A moment bootstrap for the Hubbard model on the square lattice of coupled ladders at n = 7/8

Spin-½ electrons move on an infinite two-dimensional lattice with sites A and B in each cell. Each cell's bonds, with the far end's cell offset in brackets, are of three types:
  α (in ladders): A–B, with t = 1
  β (in ladders): A–A(0,1), B–B(0,1), with t = 1
  γ (between ladders): B–A(1,0), with t = 0.8
Each site has four bonds.

  H = −Σ_bonds t T_ij + Σ_sites U d_i,

with T_ij = Σ_σ (c†_iσ c_jσ + h.c.), n_i = n_i↑ + n_i↓ and d_i = n_i↑ n_i↓. Here U = 4. There are n = 7/8 electrons per site, or 7/4 per cell, and e is the ground-state energy per site. Which families of operators raise the lower bound on e most?

Bounds on e are rounded outwards (lower ones down, upper ones up). Gaps and percentages come from the rounded bounds.

For any operators O_a, the matrix ⟨O_a† O_b⟩ is positive semidefinite. The expectation values (moments) of a ground state averaged over the symmetries of H obey this. So the least energy of all symmetric moments that do, and that have the given density, is a lower bound, which a sum of squares certifies. Sites are named by position, so B10 is site B of cell (1,0). The equation of motion
  [c↑(A11), H] = −0.8 c↑(B01) − [c↑(A10) + c↑(B11) + c↑(A12)] + 4 n↓(A11) c↑(A11)
suggests which O to try.

Positive density matrices on single bonds, kept throughout, give e ≥ −2.6721. At that optimum the amplitudes g = ⟨c†_i↑ c_j↑⟩ around a site have Σg² = 4 × 0.425² ≈ 0.723, above Pauli's limit ⟨n↑⟩(1 − ⟨n↑⟩) = 0.438 × 0.562 ≈ 0.246. Operators are taken from windows: those of radius 0 to 3, counted in bonds, around the site A00 hold 1, 5, 13 and 25 sites. Taking as O every c_i and c†_i in the largest window gives −1.5480. That optimum has Σg² = 3 × 0.2135² + 0.2064² ≈ 0.179. The site is empty, spin up, spin down or doubly occupied with probabilities 0.141, 0.4215, 0.4215 and 0.016, for which Cauchy–Schwarz allows 0.4215(√0.141 + √0.016)² ≈ 0.106, so no state has these moments. Adding b_iσ = (2n_i,−σ − 1)c_iσ gives −1.1601. With windows of radius 0, 1, 2 and 3 this bound is −2.6721, −1.3521, −1.2008 and −1.1601.

Upper bounds come from trial states. Uncorrelated sites, filled at random so as to minimize just the on-site terms, have energy 0. A Hartree–Fock state in a doubled cell (local spins up to 0.31, a net spin of 0.06 per site, densities that differ by up to 0.17 on equivalent sites) gives e ≤ −0.8216. Separate strips holding 7/8 of the bonds, in matrix-product states of bond dimension 120, give e ≤ −0.8567. A gap is the distance from a lower bound to −0.8567, relative to the energy 0.8567 gained over the uncorrelated sites.

Each round now tries every remaining family and keeps the best. One-site operators fill the window of radius 2, and the others that of radius 1, which has 4 bonds. Here a pair i, j is a bond; a triple i, j, k is any three connected sites; ñ_i = n_i − 1; S is the spin. Adjoints and all spin components are included. The 3-site ρ is the density matrix of the sites A00 B00 A01, A00 A01 A02, B00 B01 A10 and A00 B00 A10. A ground state also has ⟨[H, O]⟩ = 0, which is tried for number-conserving O of low degree whose equation needs no new moments. Trials above a size limit were skipped. Each entry is the rise of the rounded lower bound, in percent of the distance 0.3034 from −1.1601 to the upper bound, and 0 stands for anything under 0.05.
family | new moments at first | round 1 | round 2 | round 3 | round 4 | round 5
{n_i, n_i², S_i, c†_i c_j} | 138 | 0 | 0 | 0 | 0 | not tried
{c_i c_i, c_i c_j} | 43 | 0 | 0 | 0 | 0 | 0
ñ_i c_j | 148 | 0.6 | 1.6 | kept | kept | kept
S_i c_j | 148 | 8.8 | kept | kept | kept | kept
c†_i c_j c_j | 145 | 0 | 0.2 | 0.3 | 0.1 | not tried
S_i S_j | 8 | 0 | 0 | 0 | 0 | 0
S_i b_j | 148 | 0.1 | 1.6 | 1.4 | kept | kept
c†_i c_j c_k | 948 | 0 | 1.3 | 1.3 | 1.0 | kept
c_i c_j c_k | 88 | 0 | 0 | 0.1 | 0 | 0
3-site ρ | 267 | 0 | 0.4 | 0.4 | 0.3 | not tried
⟨[H, O]⟩ = 0 | 0 | 0 | 0 | 0 | 0 | 0.5
Once S_i c_j is in, the gain from S_i b_j grows from 0.1% to 1.6%. Once S_i c_j is in, the gain from c†_i c_j c_k grows from 0% to 1.3%.

In the ladder each row adds to those above it. The last columns are some uncertified means at one optimum. Sums and limits use their unrounded values.
added | moments | largest matrix | seconds for this solve alone | lower bound | gap | d_i | T_ij on α | T_ij on β | T_ij on γ | S_i·S_j on γ | Σg² | its Cauchy–Schwarz limit
bonds only | 26 | 4 | <0.1 | −2.6721 | 212% | 0.140 | 1.701 | 1.701 | 1.701 | −0.353 | 0.723 | 0.235
c_i | 62 | 25 | <0.1 | −1.5480 | 81% | 0.016 | 0.854 | 0.854 | 0.826 | −0.531 | 0.179 | 0.106
b_i | 143 | 50 | <0.1 | −1.1601 | 35% | 0.063 | 0.730 | 0.800 | 0.621 | −0.271 | 0.137 | 0.176
S_i c_j | 291 | 58 | 0.2 | −1.1335 | 32% | 0.074 | 0.721 | 0.817 | 0.633 | −0.133 | 0.141 | 0.188
ñ_i c_j | 442 | 66 | 0.3 | −1.1285 | 32% | 0.076 | 0.723 | 0.817 | 0.636 | −0.136 | 0.141 | 0.190
S_i b_j | 579 | 74 | 0.3 | −1.1243 | 31% | 0.079 | 0.728 | 0.819 | 0.640 | −0.134 | 0.143 | 0.192
c†_i c_j c_k | 1554 | 110 | 3 | −1.1212 | 31% | 0.079 | 0.726 | 0.817 | 0.640 | −0.120 | 0.142 | 0.192
⟨[H, O]⟩ = 0 | 1554 | 110 | 3 | −1.1198 | 31% | 0.082 | 0.729 | 0.825 | 0.646 | −0.108 | 0.144 | 0.195
all the others at once | 1881 | 118 | 5 | −1.1113 | 30% | 0.087 | 0.734 | 0.835 | 0.646 | −0.100 | 0.147 | 0.200
A spin with four neighbours has Σ_j S_i·S_j ≥ −1.5. In the row 'b_i', a site holds a spin with probability 0.749, which allows −1.124, yet the sum is −1.214. The later rows respect this to 0.01.

From the bound −1.1198 after round 5, leaving out c_i costs 0.2255; b_i costs 0.0982; S_i c_j costs 0.0273; c†_i c_j c_k costs 0.0045; ñ_i c_j costs 0.0041; S_i b_j costs 0.0037; ⟨[H, O]⟩ = 0 costs 0.0014.

The gap 0.2546 of the best bound splits among the terms of H by the difference of their uncertified means:
term | coefficient per site | mean in the bound | in the best trial state | part of the gap
d_i | 4 | 0.087 | 0.086 | −0.004
T_ij on α bonds | −0.5 | 0.734 | 0.767 | −0.017
T_ij on β bonds | −1 | 0.835 | 0.677 | 0.158
T_ij on γ bonds | −0.4 | 0.646 | 0.352 | 0.118

Result: −1.1113 ≤ e ≤ −0.8567, a gap of 30%. The best mean-field energy found, −0.8216, is too high by 0.0351 to 0.2897.